A Schur complement for two electrons on a ring of seven sites

The bonds ⟨ij⟩ are 1–2, 1–7, 2–3, 3–4, 4–5, 5–6, 6–7. An up and a down electron hop with amplitude −t, and have energy U on the same site and V on bonded sites. Enclose the lowest eigenvalue E₀ for
  (a) t = 1; U = 6; V = 1
  (b) t = 3; U = 8; V = 2
  (c) t = 1; U = −8; V = −1

Bounds, including intermediate ones, are rounded outwards (lower ones down, upper ones up). Percentages come from the rounded numbers as printed.

(a) Let ψ depend on the particles' sites, in the order named. No off-diagonal element is positive, so by Perron–Frobenius some ground state is nonnegative and has every symmetry. Up to the site permutations (1 2 3 4 5 6 7) and (1 2)(3 7)(4 6), and exchanging the electrons, the amplitudes (with their weights) are ψ₁ on [1,1] (7), ψ₂ on [1,2] (14), ψ₃ on [1,3] (14), ψ₄ on [1,4] (14). The weight w counts the configurations that share an amplitude. H is symmetric for the squared norm Σ wψ², and ⟨H⟩ = Σ wψ(Hψ)/Σ wψ². On the amplitudes, H acts as
  (Hψ)₁ = 6ψ₁ − 4ψ₂
  (Hψ)₂ = −2ψ₁ + ψ₂ − 2ψ₃
  (Hψ)₃ = −2ψ₂ − 2ψ₄
  (Hψ)₄ = −2ψ₃ − 2ψ₄

Single out ψ₄, which has the lowest diagonal entry. Call its index a, and write Hₐₖ for the coefficient of ψₖ in (Hψ)ₐ. The block Q of the other amplitudes has no positive off-diagonal element. So for any positive vector u, it exceeds the diagonal matrix of the ratios dₖ = (Qu)ₖ/uₖ by a sum of squares. Eliminating those amplitudes then proves H ≥ E, if E is below every dₖ and Σₖ HₐₖHₖₐ/(dₖ − E) ≤ Hₐₐ − E. With u = (1, …, 1) the ratios are 2, −3, −2, and E = −4 passes:
  4/(−2 + 4) ≤ 2.0000 ≤ −2 + 4 = 2.

With u = (5, 11, 20) the ratios are −14/5, −39/11, −11/10, and E = −3.6 passes:
  4/(−11/10 + 3.6) ≤ 1.6000 ≤ −2 + 3.6 = 1.6.

For an upper bound, ψ = (2, 5, 9, 11) has Hψ = (−8, −17, −32, −40) and ⟨H⟩ = (−112 − 1190 − 4032 − 6160)/(28 + 350 + 1134 + 1694) = −821/229 ≤ −3.5851. Second-order perturbation theory, Hₐₐ − Σₖ HₐₖHₖₐ/(Hₖₖ − Hₐₐ), gives −2 − 2 = −4, provably too low.

Hence −3.6 ≤ E₀ ≤ −3.5851, a gap of 0.42% of the trial energy's depth below the best unsymmetrized configuration (at 0). Numerically (uncertified) E₀ ≈ −3.5868, so the lower bound has 89% of the slack.

(b) Now
  (Hψ)₁ = 8ψ₁ − 12ψ₂
  (Hψ)₂ = −6ψ₁ + 2ψ₂ − 6ψ₃
  (Hψ)₃ = −6ψ₂ − 6ψ₄
  (Hψ)₄ = −6ψ₃ − 6ψ₄

Single out ψ₄. With u = (1, …, 1) the ratios are −4, −10, −6, and E = −12.04 passes:
  36/(−6 + 12.04) ≤ 5.9603 ≤ −6 + 12.04 = 6.04.

For an upper bound, ψ = (2, 3, 5, 6) has Hψ = (−20, −36, −54, −66) and ⟨H⟩ = (−280 − 1512 − 3780 − 5544)/(28 + 126 + 350 + 504) = −397/36 ≤ −11.0277. Second-order perturbation theory gives −6 − 6 = −12, within the bounds.

Hence −12.04 ≤ E₀ ≤ −11.0277, a gap of 9.2% of the trial energy's depth below the best unsymmetrized configuration (at 0). Numerically E₀ ≈ −11.0370, so the lower bound has over 99% of the slack.

(c) Now
  (Hψ)₁ = −8ψ₁ − 4ψ₂
  (Hψ)₂ = −2ψ₁ − ψ₂ − 2ψ₃
  (Hψ)₃ = −2ψ₂ − 2ψ₄
  (Hψ)₄ = −2ψ₃ − 2ψ₄

Single out ψ₁. With u = (1, …, 1) the ratios are −3, −4, −4, and E = −9.28 passes:
  8/(−3 + 9.28) ≤ 1.2739 ≤ −8 + 9.28 = 1.28.

With u = (3, 1, 1) the ratios are −5/3, −8, −4, and E = −9.08 passes:
  8/(−5/3 + 9.08) ≤ 1.0792 ≤ −8 + 9.08 = 1.08.

For an upper bound, ψ = (30, 8, 2, 1) has Hψ = (−272, −72, −18, −6) and ⟨H⟩ = (−57120 − 8064 − 504 − 84)/(6300 + 896 + 56 + 14) = −1566/173 ≤ −9.0520. Second-order perturbation theory gives −8 − 8/7 ≈ −9.143, provably too low.

Hence −9.08 ≤ E₀ ≤ −9.0520, a gap of 2.7% of the trial energy's depth below the best unsymmetrized configuration (at −8). Numerically E₀ ≈ −9.0549, so the lower bound has 90% of the slack.